Temple and Schur bounds for Ni₂Cr₂ as a centred triangle

Sites 1, 3 are Ni²⁺ (s = 1); sites 2, 4 are Cr³⁺ (s = 3/2). H = Σ J Sᵢ·Sⱼ over 6 bonds (model values, cm⁻¹):
J = 11 on 1–3
J = 9 on 1–4
J = 8 on 1–2
J = 6 on 2–4
J = −4 on 2–3, 3–4
Bound E(S), the lowest energy of total spin S, and find the ground state's spin.

Bounds are rounded outwards (lower ones down, upper ones up), and the squared elements w and the terms of Schur's sum are rounded up. Errors and differences come from the printed numbers.

With S(…) summing spins, H is H₀ = 6 S₂·S₄ − 4 S(2,4)·S₃ + 9 S₁·S(2,3,4) plus V = −S₁·S₂ + 2 S₁·S₃. If S(2,4) and S(2,3,4) have spins a and b, H₀ has Kambe's levels ε = 5 a(a+1) − 6.5 b(b+1) + 4.5 S(S+1) − 27.5. Piece by piece,
  −S₁·S₂ ≥ −1×(3/2) = −1.5
  2 S₁·S₃ ≥ −2×1×(1 + 1) = −4
So V ≥ −1.5 − 4 = −5.5.

By Weyl, a sector's nth level is at least its nth ε − 5.5; ρ is this bound for n = 2. Its first Kambe state has ⟨H⟩ = η ≥ E, where each bond of V adds J × projection factors × the dot product of the groups it joins. V's squared elements w to other states follow from 6j symbols, and only nonzero ones are listed. Temple gives E ≥ η − Σw/(ρ − η) if η < ρ. The Schur complement gives E ≥ L if L < ρ and Σ w/(ε − 5.5 − L) ≤ η − L.

S = 2, 8 multiplets: (a, b) = (2, 3) at ε = −48.5, (1, 2) at −29.5, (3, 3) at −18.5, (0, 1) at −13.5, …
  η = −48.5 − 1×(1/3)×(−4) + 2×(1/3)×(−4) = −299/6, between −49.8334 and −49.8333, and ρ = −35.
  To (1, 2) at −29.5: w = 28/25 = 1.12
  To (3, 3) at −18.5: w < 0.1112
  To (2, 2) at −9.5: w = (−1 − 2×2)²×7/45 < 3.889
  To (3, 2) at 20.5: w < 0.002223
  Temple: E ≥ −49.8334 − 5.122423/14.8333 ≥ −50.179.
  Schur: L = −50.024 works, as 1.12/15.024 + 0.1112/26.024 + 3.889/35.024 + 0.002223/65.024 ≤ 0.0746 + 0.0043 + 0.1111 + 0.0001 = 0.1901 ≤ 0.1906.

S = 1, 7 multiplets: (a, b) = (1, 2) at ε = −47.5, (0, 1) at −31.5, (2, 2) at −27.5, (1, 1) at −21.5, …
  η = −47.5 − 1×(1/4)×(−3) + 2×(1/2)×(−3) = −49.75, and ρ = −37.
  To (0, 1) at −31.5: w < 1.042
  To (2, 2) at −27.5: w = 9/20 = 0.45
  To (1, 1) at −21.5: w = (−1 − 2×2)²×5/48 < 2.605
  To (2, 1) at −1.5: w < 0.01667
  Temple: E ≥ −49.75 − 4.11367/12.75 ≥ −50.073.
  Schur: L = −49.971 works, as 1.042/12.971 + 0.45/16.971 + 2.605/22.971 + 0.01667/42.971 ≤ 0.0804 + 0.0266 + 0.1135 + 0.0004 = 0.2209 ≤ 0.221.

Diagonalization certifies −49.992371 ≤ E(2) ≤ −49.992370. Errors from that upper end, relative to η − E ≈ −49.8333 + 49.99237 = 0.15907, with Schur and Ritz keeping the lowest Kambe states exactly:
  Weyl: ≥ −54 (2519%)
  Temple: ≥ −50.179 (117%)
  1 state: ≥ −50.024 (20%), ≤ −49.8333 (100%)
  2 states: ≥ −50.008 (9.8%), ≤ −49.890 (64%)
  3 states: ≥ −50.008 (9.8%), ≤ −49.893 (62%)
  5 states: ≥ −49.99250 (0.082%), ≤ −49.99146 (0.57%)
  7 states: ≥ −49.992371 (<0.01%), ≤ −49.992368 (<0.01%)
With the true second level, about −30.45, in place of ρ, Temple's formula would give −49.8333 − 5.122423/19.3833 ≈ −50.098, an error of 66%.

For other spins Weyl gives E(3) ≥ −49 from (3, 4), E(0) ≥ −46 from (0, 1), E(4) ≥ −13 from (3, 4), and no less for the rest. So S = 2 is lowest, by between −49.971 + 49.99237 = 0.02137 and −49.75 + 49.992371 = 0.242371 cm⁻¹.